H, 0.4 bohr off the centre of a cavity of radius 2: a lower bound from the local energy, built term by term

An electron moves at distance a from a nucleus A of charge 1, fixed on the z axis at z = −0.2. Its distance from the point B on that axis at z = 0.2 is b, and a hard wall confines it to b ≤ 2. E is the ground-state energy. In atomic units
  H = −∇²/2 + V, with V = −1/a.
A large variational calculation gives E ≈ −0.08968 (computed). The task is to prove a lower bound without a basis set.

The configurations are |a − b| ≤ 0.4 ≤ a + b with b ≤ 2. Let c = (a² + b² − 0.16)/(2ab), the cosine of the angle between the directions to A and B. The lowest state is unique and has no nodes, so it is a function of a and b. With Δ = ∇²,
  |∇a|² = 1, |∇b|² = 1, ∇a·∇b = c, Δa = 2/a, Δb = 2/b.

The local energy of φ = exp(−S) is
  W = Hφ/φ = V + ΔS/2 − |∇S|²/2.
For any state ψ of this form, integration by parts gives ⟨ψ|H − W|ψ⟩ = ∫|∇ψ − ψ∇φ/φ|²/2 ≥ 0, so E ≥ inf W (Barta's inequality). Here S must be finite inside the region. It may have cusps, but no kink across a surface, which would add a delta function to W. W is concave in the coefficients of S, so optimizing them is a convex problem with one constraint for each configuration, and only a few constraints are active. Adding a multiple of f to S changes W at the rate Δf/2 − ∇S·∇f. It can raise the best bound by at most its coefficient times the sum of these rates, weighted by the active constraints' Lagrange multipliers. Limits are for ε → 0⁺. Where W diverges, the constraint is that its leading coefficient is not negative, and the rates are those of that coefficient. The rates use the printed coefficients. Multipliers and optimized values are only computed. The multipliers add up to 1, apart from those where W diverges, and negligible ones are left out. “Proved” means that W ≥ the bound, with its denominators cleared, was verified rigorously for all configurations by Bernstein subdivision. Proved bounds are rounded down, and the gaps and their percentages come from the bounds and E as printed.

Start with S = αa + β ln(4 − b²), for which
  W = (α − 1)/a − α²/2 − 3β/(4 − b²) + 2αβbc/(4 − b²) − 2(β² + β)b²/(4 − b²)².
With β = −0.7 and α = 1, E ≥ −0.247 is proved, which leaves a gap of 0.16 to the computed E.
At the optimum, the active constraints are:
  (1) a = 1.66, b = 1.26 (on the axis, on the side of B): multiplier 0.998
  (2) a = 0.9, b = 1.3 (on the axis, on the side of A): multiplier 0.002
  (3) a = ε, b = 0.4 + ε (at A): εW → α − 1, multiplier 1.1
Constraint (1) lies on a = 0.4 + b, where
  W = 5(α − 1)/(2 + 5b) − 3β/(4 − b²) − 2βb²/(4 − b²)² − (α − 2βb/(4 − b²))²/2.

Each new term comes from a scan of simple ones, with constants sized from the variational wave function. Every candidate in turn is added, with all the coefficients roughly optimized, and one is picked by how much of the gap it closes, with a penalty for a long Δf. The other candidates shown are sampled afterwards, favouring those that gain, but leaving out any that beat it or nearly tie. Pairs of the candidates shown are tried too, though some may be skipped. A pair is kept only if it looks clearly better than those tried that include the term picked and have no tiny coefficient. The search also tries dropping a term that it added earlier, or changing any constant in it. These tries are reported only when they are adopted.

Round 1. About 40 candidates are tried for a term γf, including these:
  f = a²/(0.3 + a), Δf = 6/(0.3 + a) − 6a/(0.3 + a)² + 2a²/(0.3 + a)³.
  f = b²/(3 + a), Δf = 6/(3 + a) − 2b²/(a(3 + a)²) − 4bc/(3 + a)² + 2b²/(3 + a)³.
  f = b²/(3 + a)², Δf = 6/(3 + a)² − 4b²/(a(3 + a)³) − 8bc/(3 + a)³ + 6b²/(3 + a)⁴.
  f = ln(1 + a²), Δf = 6/(1 + a²) − 4a²/(1 + a²)².
  f = a²/(1 + a), Δf = 6/(1 + a) − 6a/(1 + a)² + 2a²/(1 + a)³.
With all the coefficients optimized again:
  f | rates at (1), (2), (3) | weighted sum | best γ | bound
  a²/(0.3 + a) | −1.1, −0.58, 0 | −1.1 | −0.11 | −0.230
  b²/(3 + a) | −0.31, −0.49, −0.018 | −0.33 | −0.40 | −0.127
  b²/(3 + a)² | −0.067, −0.14, −0.012 | −0.080 | −1.1 | −0.171
  ln(1 + a²) | −1.1, −0.62, 0 | −1.1 | −0.060 | −0.223
  a²/(1 + a) | −0.92, −0.34, 0 | −0.92 | −0.10 | −0.230
Keep b²/(3 + a), so that S = αa + β ln(4 − b²) + γb²/(3 + a).
With γ = −0.4, β = −0.999 and α = 0.994, E ≥ −0.129 is proved, which leaves a gap of 0.039.
At the optimum, the active constraints are:
  (1) a = 1.31, b = 0.91 (on the axis, on the side of B): multiplier 0.93
  (2) a = 0.08, b = 0.48 (on the axis, on the side of A): multiplier 0.06
  (3) a = 2.26, b = 1.86 (on the axis, on the side of B): multiplier 0.01
Constraint (2) lies on a = b − 0.4, where
  W = 3γ/(2.6 + b) − 2γb/(2.6 + b)² − 5γb²/((2.6 + b)²(5b − 2)) + γb²/(2.6 + b)³ − 3β/(4 − b²) − 2βb²/(4 − b²)² + 5(α − 1)/(5b − 2) − (α + 2γb/(2.6 + b) − γb²/(2.6 + b)² − 2βb/(4 − b²))²/2.

Round 2. About 35 candidates are tried for a term δf, including these:
  f = a/(0.3 + b²), Δf = 2/(a(0.3 + b²)) − 6a/(0.3 + b²)² − 4bc/(0.3 + b²)² + 8ab²/(0.3 + b²)³.
  f = (a² − b²)², Δf = 32/25.
  f = ab⁴, Δf = 20ab² + 2b⁴/a + 8b³c.
  f = b⁴, Δf = 20b².
  f = ln(3 + a), Δf = 2/(a(3 + a)) − 1/(3 + a)².
With all the coefficients optimized again:
  f | rates at (1), (2), (3) | weighted sum | best δ | bound
  a/(0.3 + b²) | 0.58, 18, 2.5 | 1.6 | 0.00040 | −0.127
  (a² − b²)² | −1.4, 0.23, −19 | −1.5 | −0.020 | −0.106
  ab⁴ | 7.8, 1.2, −430 | 3.0 | no gain (meaning under about 1% of what is left to gain)
  b⁴ | 4.0, 1.8, −160 | 2.2 | no gain
  ln(3 + a) | −0.178, 3.64, −1.39 | 0.039 | 0.31 | −0.120
Keep (a² − b²)², so that S = αa + β ln(4 − b²) + γb²/(3 + a) + δ(a² − b²)².
With δ = −0.02, γ = −0.37, β = −1 and α = 0.996, E ≥ −0.1061 is proved, which leaves a gap of 0.016.
At the optimum, the active constraints are:
  (1) a = 1.22, b = 1 (on the side of B): multiplier 0.88
  (2) a = 0.17, b = 0.57 (on the axis, on the side of A): multiplier 0.12
  (3) a = 1.6, b = 2 − ε (at the wall, on the axis, on the side of A): ε²W → −β²/2 − β/2, multiplier 0.56

Round 3. About 35 candidates are tried for a term ηf, including these:
  f = ab², Δf = 6a + 2b²/a + 4bc.
  f = a(a² − b²), Δf = 6a − 2b²/a − 4bc.
  f = ln(3 + a²), Δf = 6/(3 + a²) − 4a²/(3 + a²)².
  f = b²/(1 + a)², Δf = 6/(1 + a)² − 4b²/(a(1 + a)³) − 8bc/(1 + a)³ + 6b²/(1 + a)⁴.
  f = a²/(1 + a).
  f = b²/(0.3 + a), Δf = 6/(0.3 + a) − 2b²/(a(0.3 + a)²) − 4bc/(0.3 + a)² + 2b²/(0.3 + a)³.
  f = a³b², Δf = 6a³ + 12ab² + 12a²bc.
With all the coefficients optimized again:
  f | rates at (1), (2), (3) | weighted sum | best η | bound
  ab² | 1.4, 3.0, 0 | 1.6 | 0.00095 | −0.1045
  a(a² − b²) | −0.63, −2.0, 0 | −0.79 | −0.011 | −0.0985
  ln(3 + a²) | −0.28, 0.85, 0 | −0.14 | −0.032 | −0.1035
  b²/(1 + a)² | −0.087, −1.6, 0 | −0.27 | −0.012 | −0.1024
  a²/(1 + a) | −0.43, 1.9, 0 | −0.15 | −0.022 | −0.1043
  b²/(0.3 + a) | −0.20, −5.4, 0 | −0.82 | −0.0038 | −0.1026
  a³b² | 9.4, 0.41, 0 | 8.3 | 0.00011 | −0.1050
Keep a(a² − b²), so that S = αa + β ln(4 − b²) + γb²/(3 + a) + δ(a² − b²)² + ηa(a² − b²).
With η = −0.011, δ = −0.016, γ = −0.352, β = −1 and α = 0.9921, E ≥ −0.0988 is proved, which leaves a gap of 0.0091.
At the optimum, the active constraints are:
  (1) a = 0.86, b = 0.46 (on the axis, on the side of B): multiplier 0.67
  (2) a = 1.51, b = 1.52 (on the side of A): multiplier 0.31
  (3) a = 0.04, b = 0.44 (on the axis, on the side of A): multiplier 0.02

Round 4. About 35 candidates are tried for a term ζf, including these:
  f = a²/(3 + a²), Δf = −6(a² − 9)/(3 + a²)³.
  f = a²/(3 + a), Δf = 6/(3 + a) − 6a/(3 + a)² + 2a²/(3 + a)³.
  f = a²/(0.3 + a).
  f = ab⁴.
With all the coefficients optimized again:
  f | rates at (1), (2), (3) | weighted sum | best ζ | bound
  a²/(3 + a²) | 0.057, −0.69, 0.97 | −0.16 | −0.016 | −0.0971
  a²/(3 + a) | 0.17, −0.95, 0.94 | −0.16 | −0.021 | −0.0965
  a²/(0.3 + a) | 0.089, −1.8, 7.6 | −0.35 | −0.016 | −0.0974
  ab⁴ | 1.8, −16, 1.3 | −3.7 | −0.000063 | −0.0984
Keep a²/(3 + a), so that S = αa + β ln(4 − b²) + γb²/(3 + a) + δ(a² − b²)² + ηa(a² − b²) + ζa²/(3 + a).
With ζ = −0.02, η = −0.012, δ = −0.014, γ = −0.338, β = −0.999 and α = 0.9945, E ≥ −0.0968 is proved, which leaves a gap of 0.0071.
At the optimum, the active constraints are:
  (1) a = 0.9, b = 0.63 (on the side of B): multiplier 0.422
  (2) a = 1.36, b = 1.41 (on the side of A): multiplier 0.26
  (3) a = 0.29, b = 0.69 (on the axis, on the side of A): multiplier 0.21
  (4) a = 0.86, b = 0.52 (on the side of B): multiplier 0.1
  (5) a = 1.47, b = 1.87 (on the axis, on the side of A): multiplier 0.008

Round 5. About 30 candidates are tried for a term κf, including these:
  f = ln(3 + b²), Δf = 6/(3 + b²) − 4b²/(3 + b²)².
  f = a²/(0.3 + a²), Δf = 6/(0.3 + a²) − 14a²/(0.3 + a²)² + 8a⁴/(0.3 + a²)³.
  f = b²/(1 + a)².
  f = ln(1 + b²), Δf = 6/(1 + b²) − 4b²/(1 + b²)².
With all the coefficients optimized again:
  f | rates at (1), (2), (3), (4), (5) | weighted sum | best κ | bound
  ln(3 + b²) | 0.39, −0.78, 0.29, 0.51, −4.4 | 0.038 | 0.057 | −0.0962
  a²/(0.3 + a²) | −0.51, −0.41, 2.8, −0.51, −1.2 | 0.21 | 0.0013 | −0.0963
  b²/(1 + a)² | 0.19, −0.35, −0.98, 0.29, −1.3 | −0.20 | −0.017 | −0.0942
  ln(1 + b²) | 0.71, −1.5, 0.42, 1.1, −6.5 | 0.056 | no gain
Keep b²/(1 + a)², so that S = αa + β ln(4 − b²) + γb²/(3 + a) + δ(a² − b²)² + ηa(a² − b²) + ζa²/(3 + a) + κb²/(1 + a)².
With κ = −0.017, ζ = −0.033, η = −0.008, δ = −0.012, γ = −0.314, β = −0.999 and α = 0.993, E ≥ −0.0944 is proved, which leaves a gap of 0.0047.

So far, S = 0.993a − 0.999 ln(4 − b²) − 0.314b²/(3 + a) − 0.012(a² − b²)² − 0.008a(a² − b²) − 0.033a²/(3 + a) − 0.017b²/(1 + a)²
gives E ≥ −0.0944. The gap is 3.0% of the first one. Optimized, all the terms give −0.0942, and leaving out one that was added earlier would give:
  without b²/(3 + a): −0.127
  without (a² − b²)²: −0.1074
  without a(a² − b²): −0.0971
  without a²/(3 + a): −0.0978

The search went further. Those steps are left out, as each gained little or was not proved, but they did lead to a better bound. The best one proved is E ≥ −0.0936, which leaves a gap of 0.0039, and comes from
  S = 0.9929a − ln(4 − b²) − 0.3157b²/(3 + a) − 0.013(a² − b²)² − 0.0087a(a² − b²) − 0.04a²/(3 + a) − 0.022b²/(1 + a)² + 0.004b.